Ground state of 5 logarithmic charges on the interval (−1, 1) beside 3 fixed charges

5 classical unit charges move on the interval (−1, 1), with the pair energy −ln|x − x′|. Each also has the energy U(x) = −(1/2) ln|x + 1| − 3 ln|x| − ln|x − 1|, from a charge 1/2 fixed at −1, a charge 3 fixed at 0 and a charge 1 fixed at 1. Find the lowest energy E₀, and how many charges lie on each side of 0.

Bounds, including the cost of any other n, are rounded outwards (lower ones down, upper ones up). Gaps come from the printed bounds.

With the order fixed, and the number n of charges left of 0, every term is convex, so the energy lies above its tangent plane and a stationary point is that sector's minimum. Following Stieltjes, let y = Π(x − x_i). The force on x_i from the other mobile charges is y″/(2y′), and must equal U′ = −(1/2)/(x + 1) − 3/x − 1/(x − 1). So (x³ − x)y″ + (9x² + x − 6)y′ vanishes at all 5 zeros of y, and is a multiple of y. The leading power fixes the factor as 65x + λ, with λ still free.

Moving 65xy to the left leaves a tridiagonal eigenvalue problem for λ:
1 ↦ −65x
x ↦ −56x² + x − 6
x² ↦ −45x³ + 2x² − 14x
x³ ↦ −32x⁴ + 3x³ − 24x²
x⁴ ↦ −17x⁵ + 4x⁴ − 36x³
x⁵ ↦ 5x⁵ − 50x⁴
The leading minors of λ minus this matrix, by the three-term recursion, are
λ
λ² − λ − 390
λ³ − 3λ² − 1172λ + 780
λ⁴ − 6λ³ − 2243λ² + 5376λ + 418860
λ⁵ − 10λ⁴ − 3371λ³ + 17804λ² + 1747500λ − 2574000
λ⁶ − 15λ⁵ − 4171λ⁴ + 39759λ³ + 3565030λ² − 15881100λ − 343161000

The last has 6 real roots. Each gives a y with a different n, as isolating its zeros in interval arithmetic shows, so every sector is covered. Σx and E use the unrounded zeros.
λ | Σx | zeros | n | E, at least
−52.82 | −3.401 | −0.977, −0.882, −0.723, −0.52, −0.299 | 5 | 20.8587
−29.861 | −2.051 | −0.972, −0.855, −0.66, −0.409, 0.844 | 4 | 13.9025
−8.427 | −0.79 | −0.964, −0.815, −0.559, 0.653, 0.895 | 3 | 11.022681
12.661 | 0.451 | −0.951, −0.742, 0.482, 0.741, 0.92 | 2 | 11.9269
34.727 | 1.749 | −0.921, 0.351, 0.59, 0.793, 0.936 | 1 | 16.6979
58.721 | 3.16 | 0.26, 0.463, 0.661, 0.829, 0.947 | 0 | 25.8034
Each sector attains its E, so 11.022681 ≤ E₀ ≤ 11.022682, with n = 3. Any other n costs at least 0.90 more. For n = 3, y ≈ x⁵ + 0.7898x⁴ − 1.256x³ − 0.9507x² + 0.3612x + 0.2572.

Cluster bounds, for comparison. Averaging over all subsets of m charges, E is 20/(m(m − 1)) times the mean energy of a subset in the weaker field tU, with t = (m − 1)/4. The same equation gives a subset's minimum. The last column is the gap per pair, relative to the unit coupling.
m | t | best positions | minimum | factor | lower bound | gap
2 | 1/4 | −0.918, 0.837 | 0.16244 | 10 | 1.624 | 94%
3 | 1/2 | −0.952, −0.603, 0.842 | 2.38022 | 10/3 | 7.934 | 31%
4 | 3/4 | −0.952, −0.693, 0.607, 0.897 | 5.77991 | 5/3 | 9.633 | 14%